Building the Kantorovich potential of three electrons on 6 sites of a triangular lattice

A finite lattice model has three electrons, at most one per site. Along two unit vectors at 60°, the sites are A (2,0), B (1,1), C (2,1), D (1,2), E (2,2), F (0,3):

   A
  B C
   D E
  F

The Coulomb pair energy 120/r is rounded to w = 120, 69, 60, 45 at squared distances r² = 1, 3, 4, 7. The mean occupations are ρ = A 0.95, B 0.3, C 0.45, D 0.8, E 0.25, F 0.25. A plan is a mixture of configurations (lists of occupied sites) with these means, and V is the least mean repulsion of any plan. No quantum state with these occupations has less.

The pair energies are
    B   C   D   E   F
A 120 120  69  60  45
B     120 120  69  69
C         120 120  60
D             120 120
E                  69

Given any potential u on the sites, call a configuration's repulsion minus its sum of u its net energy. If c is the lowest of the 20 net energies, averaging gives V ≥ c + Σ u_i ρ_i. Start from the potential of ρ less the one unit of charge nearest the site (its own first), rounded: u = A 165, B 215, C 225, D 192, E 155, F 114. The lowest is BCF, with c = 249 − 215 − 225 − 114 = −305, so V ≥ −305 + 543.35 = 238.35.

If every lowest configuration has at most k electrons in a set S, but ρ(S) > k, raising u on S by δ gains δ(ρ(S) − k), until a fuller configuration ties. Each step scans many sets for an S with a large gain. It lists the configurations that are lowest, then one that ties with them soonest and its present net energy.
1. S = AD has ρ = 1.75 but gets none from BCF. ACD has 2 there, at 309 − 165 − 225 − 192 = −273, so δ = 32/2 = 16. Now u = (181, 215, 225, 208, 155, 114), c = −305, V ≥ 266.35.
2. S = DEF has ρ = 1.3 but gets 1 from ACD, BCF. ADE has 2 there, at 249 − 181 − 208 − 155 = −295, so δ = 10. Now u = (181, 215, 225, 218, 165, 124), c = −315, V ≥ 269.35.
3. S = ABDF has ρ = 2.3 but gets 2 from ACD, ADE, BCF. ABD has 3 there, at 309 − 181 − 215 − 218 = −305, so δ = 10. Now u = (191, 225, 225, 228, 165, 134), c = −335, V ≥ 272.35.
4. S = AF has ρ = 1.2 but gets 1 from ABD, ACD, ADE, BCF. ACF has 2 there, at 225 − 191 − 225 − 134 = −325, so δ = 10. Now u = (201, 225, 225, 228, 165, 144), c = −345, V ≥ 274.35.
5. S = DF has ρ = 1.05 but gets 1 from ABD, ACD, ACF, ADE, BCF. ADF has 2 there, at 234 − 201 − 228 − 144 = −339, so δ = 6. Now u = (201, 225, 225, 234, 165, 150), c = −351, V ≥ 274.65.

The lowest configurations can now be mixed into ρ, and such a plan attains the bound:
probability | configuration | repulsion | sum of u
0.25 | ABD | 120 + 69 + 120 = 309 | 660
0.25 | ACD | 120 + 69 + 120 = 309 | 660
0.25 | ADE | 69 + 60 + 120 = 249 | 600
0.15 | ACF | 120 + 45 + 60 = 225 | 576
0.05 | ADF | 69 + 45 + 120 = 234 | 585
0.05 | BCF | 120 + 69 + 60 = 249 | 600
Hence V = 0.25·309 + 0.25·309 + 0.25·249 + 0.15·225 + 0.05·234 + 0.05·249 = 274.65, which is 59.34 below the mean field, Σ_{i<j} w_ij ρ_i ρ_j = 333.99. Relative to that 59.34, the gap was 61% initially, 14% after step 1, 3.9% after step 3 and 0.51% after step 4.

A state with this density exceeds V by its mean net energy above c. The next configurations are ABE (9 above), ABF (9 above), AEF (9 above), BEF (18 above), BCD (27 above) and BDE (36 above). So any state with this density, quantum or classical, whose repulsion is at most 275.55 has at least 90% of its probability on the six lowest ones.